Choosing moments to bound the energy of a 2×4 ladder in the Hubbard model

The eight sites have one orbital each, and the 10 bonds are 1–2–3–4, 5–6–7–8, 1–5, 2–6, 3–7 and 4–8. The Hamiltonian is H = −t Σ hᵢⱼ + U Σ nᵢ↑nᵢ↓, where hᵢⱼ = Σσ (c†ᵢσ cⱼσ + h.c.) hops along a bond. Here t = 1 and U = 4, so energies are in units of t.

E₀ is the lowest energy of this finite lattice model with eight electrons. Which of 10 families of constraints raise a lower bound on it most cheaply?

Bounds are rounded outwards (lower ones down, upper ones up), and in the table of candidates, shares between 1.5% and 2% are rounded down. Unless stated otherwise, gaps and percentages come from the printed numbers.

The one-electron levels are ±2.618, ±1.618, ±0.618 and ±0.382, so eight free electrons close a shell below a gap of 0.764, at a total of −10.47. With the interaction, the best determinant found, which breaks spin symmetry with |n↑ − n↓| up to 0.81, gives E₀ ≤ −4.29761, and a Lanczos vector of spin 0 over 4900 determinants gives E₀ ≤ −5.01250. Their difference, 0.71489, serves as the correlation energy.

A ground state makes the matrix ⟨A†B⟩ positive semidefinite for A, B in any list of operators, and has ⟨A†(Σnᵢ − 8)⟩ = 0, so the least ⟨H⟩ under these conditions is a lower bound. The first list has 1, cᵢσ, nᵢ, nᵢ↑nᵢ↓, cᵢ↑cᵢ↓, the spins Sᵢ and their adjoints. Averaging over spin rotations, particle–hole conjugation and the four permutations of the sites that preserve H leaves 48 unknown moments, and the bound is −10.47214, which up to rounding is no better than dropping the interaction. No state has the optimal moments found. They make site 2 empty, single and double with probabilities p₀ = 0.000, p₁ = 1.000 and p₂ = 0.000, for which Cauchy–Schwarz limits √(⟨h₁₂⟩² + ⟨h₂₃⟩² + ⟨h₂₆⟩²) to √(8p₁)(√p₀ + √p₂) = 0.00, yet they have √(0.894² + 1.447² + 0.553²) = 1.79.

At site 2 the equations of motion are
  [c₂↑, H] = −c₁↑ − c₃↑ − c₆↑ + 4n₂↓c₂↑,
  [n₂↓c₂↑, H] = 4n₂↓c₂↑ − (n₂↓c₁↑ − S⁻₂c₁↓ + c†₁↓c₂↑c₂↓) − (n₂↓c₃↑ − S⁻₂c₃↓ + c†₃↓c₂↑c₂↓) − (n₂↓c₆↑ − S⁻₂c₆↓ + c†₆↓c₂↑c₂↓).
They suggest some of these 10 candidates, each taken together with adjoints, spin-rotated images and i ↔ j:
- Hubbard operators: nᵢ↓cᵢ↑ on the 8 sites
- hops: Σσ c†ᵢσ cⱼσ on the 10 bonds
- spin-flip hops: c†ᵢ↑cⱼ↓ on the 10 bonds
- spin-dressed electrons: Sᶻᵢcⱼ↑ + S⁻ᵢcⱼ↓ on the 10 bonds
- charge-dressed electrons: nᵢcⱼ↑ on the 10 bonds
- exchange operators: Sᵢ·Sⱼ on the 10 bonds
- distant spin dressings: Sᶻᵢcₖ↑ + S⁻ᵢcₖ↓ on the 10 pairs i, k two bonds apart
- distant pairs: cᵢσ cₖσ′ on the 10 pairs i, k two bonds apart
- three-site operators: the spin-½ parts of c†cc, one factor per site, on the 16 connected triples
- stationarity conditions: ⟨[H, A†B]⟩ = 0, true of any eigenstate, for A and B of the form cᵢ↑ or nᵢ↓cᵢ↑

Each round tries every candidate left. The table gives the share of the remaining gap that it closes, and in brackets the moments that it adds. Of those that close at least 2% and a third of the round's largest share, the best per added moment is kept. A row ends when its family is kept. We stop after six rounds. Figures for sets whose bounds aren't printed use unrounded values.

candidate | round 1 | round 2 | round 3 | round 4 | round 5 | round 6
Hubbard operators | 84% (12)
hops | 38% (47) | 0% (47) | 0% (47) | 0% (39) | 1.8% (9) | 0% (9)
spin-flip hops | 0.1% (32) | 0% (32) | 8% (32) | 0.1% (32) | 1% (2) | 1% (2)
spin-dressed electrons | 0% (41) | 55% (52)
charge-dressed electrons | 54% (41) | 10% (52) | 3% (81) | 5% (105) | 17% (146)
exchange operators | 0% (31) | 0% (31) | 0% (31) | 0% (31) | 0% (31) | 0% (31)
distant spin dressings | 0% (41) | 39% (56) | 45% (90)
distant pairs | 0% (50) | 0% (45) | 15% (45) | 0% (41) | 1% (15) | 0% (15)
three-site operators | 0% (384) | 14% (440) | 50% (555) | 33% (656)
stationarity conditions | 0% (12) | 0% (9) | 1.6% (9) | 0.4% (9) | 2% (5) | 3% (5)

round | added | moments | largest block | seconds for the kept set | E₀ ≥ | gap/correlation energy
1 | Hubbard operators | 60 | 4 | 0.04 | −5.90134 | 124%
2 | spin-dressed electrons | 112 | 9 | 0.05 | −5.41082 | 56%
3 | distant spin dressings | 202 | 14 | 0.1 | −5.23336 | 31%
4 | three-site operators | 858 | 38 | 1.2 | −5.16013 | 21%
5 | charge-dressed electrons | 1004 | 43 | 1.9 | −5.13441 | 17%
6 | stationarity conditions | 1009 | 43 | 1.3 | −5.13017 | 16%

The spin-dressed electrons work together with the Hubbard operators: they raise the bound by under 0.001 in round 1, but by 0.49052 in round 2. Once the Hubbard operators are in, the gain from charge-dressed electrons falls from 2.934 to 0.087. Leaving one family out of the final set multiplies its gap by 2.2 (Hubbard operators), 2.4 (spin-dressed electrons), 1.22 (distant spin dressings), 1.77 (three-site operators), 1.22 (charge-dressed electrons) and 1.04 (stationarity conditions).

Here are some uncertified moments of the optima found, beside the symmetry-averaged trial state's. Spin correlations are left out where the energy needn't fix them yet.

moment | round 1 | round 2 | round 6 | trial state
⟨n₁↑n₁↓⟩ | 0.076 | 0.084 | 0.089 | 0.091
⟨n₂↑n₂↓⟩ | 0.090 | 0.101 | 0.107 | 0.106
⟨h₁₂⟩ | 0.874 | 0.829 | 0.811 | 0.772
⟨h₁₅⟩ | 0.987 | 0.986 | 0.979 | 1.017
⟨h₂₃⟩ | 0.920 | 0.973 | 1.007 | 1.000
⟨h₂₆⟩ | 0.629 | 0.570 | 0.524 | 0.521
⟨S₁·S₂⟩ | – | −0.336 | −0.278 | −0.254
⟨S₁·S₅⟩ | – | −0.429 | −0.379 | −0.401
⟨S₂·S₃⟩ | – | −0.372 | −0.337 | −0.347
⟨S₂·S₆⟩ | – | −0.233 | −0.165 | −0.169

With the multipliers checked in interval arithmetic, the families kept give −5.13017 ≤ E₀ ≤ −5.01250. For other values of U, here is the bracket with the first list and Hubbard operators, and the share of it that one more family closes.

U | −8 | −2 | 1 | 2 | 8 | 16
E₀ ≤ | −35.025 | −15.117 | −8.632 | −7.117 | −3.025 | −1.640
E₀ ≥ | −35.994 | −15.567 | −8.781 | −7.567 | −3.994 | −2.323
hops | 0% | 0% | 0% | 0% | 0% | 0%
spin-flip hops | 0% | 0% | 0% | 0% | 0% | 0%
spin-dressed electrons | 9% | 12% | 45% | 52% | 58% | 61%
charge-dressed electrons | 18% | 14% | 10% | 9% | 13% | 15%
exchange operators | 0% | 0% | 0% | 0% | 0% | 0%
distant spin dressings | 6% | 27% | 45% | 43% | 33% | 20%
distant pairs | 0% | 0% | 0% | 0% | 0% | 0%
three-site operators | 14% | 18% | 16% | 16% | 12% | 6%
stationarity conditions | 0% | 0% | 0% | 0% | 0% | 0%